Frustrating spins 1/2 and 1 on an elongated pentagonal pyramid

Sites 1…5 have spin s = 1; sites 6…11 have spin s = 1/2. H = Σ J Sᵢ·Sⱼ over 20 bonds:
J = 1 on 1–6, 1–11, 2–7, 2–11, 3–8, 3–11, 4–9, 4–11, 5–10, 5–11
J = x on 1–2, 1–5, 2–3, 3–4, 4–5, 6–7, 6–10, 7–8, 8–9, 9–10
As x rises from 0, bound the first point x* at which the ground state's total spin changes.

Bounds are rounded outwards (lower ones down, upper ones up), and the intercepts and slopes of the states' lines are rounded up. Percentages come from the printed bounds.

Write H = A + xB. For x ≤ 0, Lieb–Mattis applies to the sublattices {1…5} and {6…11}, of spins 5×1 = 5 and 6×1/2 = 3, so S = 2. Let E be the lowest energy with S = 2, and F that of the other 8 sectors. Certified diagonalization (0.5 s) gives, at x = 0:
S | multiplets | energy ≥ | slope ⟨B⟩ ≤
0 | 250 | −6.276 | −2.800
1 | 628 | −6.875 | −0.063
2 | 730 | −7.502 | 3.660
3 | 587 | −6.309 | 4.675
4 | 350 | −4.986 | 5.479
5 | 155 | −3.577 | 5.998
The 3 sectors left out have energy ≥ −2.100.

Split B into solvable pieces, with S(…) summing spins:
  0.5 S₁·S(2,5) ≥ −0.5×1×(2 + 1) = −1.5; likewise S₂·S(1,3), S₃·S(2,4), S₄·S(3,5) and S₅·S(1,4)
  0.5 S₆·S(7,10) ≥ −0.5×(1/2)×(1 + 1) = −0.5; likewise S₇·S(6,8), S₈·S(7,9), S₉·S(8,10) and S₁₀·S(6,9)
Pairs in several pieces get their full J: 2×0.5 = 1 on 1–2, 6–7 (and pairs equivalent by symmetry). So B ≥ −5×1.5 − 5×0.5 = −10. By Weyl, F ≥ −6.875 − 10x while E's state at x = 0 gives E ≤ −7.501 + 3.66x, so x* ≥ 0.626/13.66 ≥ 0.0458.

E and F are concave, so they lie above their chords and below their states' lines ⟨A⟩ + x⟨B⟩. The spin holds while one of E's lines is under F's chords, and has changed once one of F's lines is under E's chords. A coarse scan first finds the spin changed at x = 0.5, so start there.
x = 0.5: E ≥ −7.275 with line −5.863 − 2.821x, and F ≥ −8.336 (S = 0) with line −5.662 − 5.345x.
  −7.501 + 3.66x minus F's chord is −0.626 at 0 and 2.665 at 0.5, so x* ≥ 0.5×0.626/3.291 ≥ 0.095.
  −5.662 − 5.345x minus E's chord is 1.84 at 0 and −1.0595 at 0.5, so x* ≤ 0.5×1.84/2.8995 ≤ 0.32.
x = 0.2: E ≥ −6.98 with line −7.237 + 1.288x, and F ≥ −7.03 (S = 1) with line −6.712 − 1.584x.
  −7.237 + 1.288x minus F's chord is −0.362 at 0 and 0.0506 at 0.2, so x* ≥ 0.2×0.362/0.4126 ≥ 0.175.
  −6.712 − 1.584x minus E's chord is 0.79 at 0 and −0.0488 at 0.2, so x* ≤ 0.2×0.79/0.8388 ≤ 0.189.
x = 0.18: E ≥ −7.0088 with line −7.2958 + 1.5953x, and F ≥ −6.9994 (S = 1) with line −6.7461 − 1.4067x.
  [0, 0.18] is safe: at worst, at 0.18, −7.008 < −7.000.
  −7.2958 + 1.5953x minus F's chord is −0.009246 at 0.18 and 0.05326 at 0.2, so x* ≥ 0.18 + 0.02×0.009246/0.062506 ≥ 0.1829.
  −6.7461 − 1.4067x minus E's chord is 0.009494 at 0.18 and −0.04744 at 0.2, so x* ≤ 0.18 + 0.02×0.009494/0.056934 ≤ 0.1834.

So 0.1829 ≤ x* ≤ 0.1834. The width is 0.27% of the lower end, and Weyl's bound reached 25% of that end. To first order in x, S = 1 would cross at (−6.875 + 7.502)/(3.66 + 0.063) ≈ 0.168. Classical spins start to cant near 0.106. Further diagonalization finds a ground state with S = 1 at x = 0.184; S = 0 at x = 0.5, 1, 1.5, 2, 3, 5 and 10.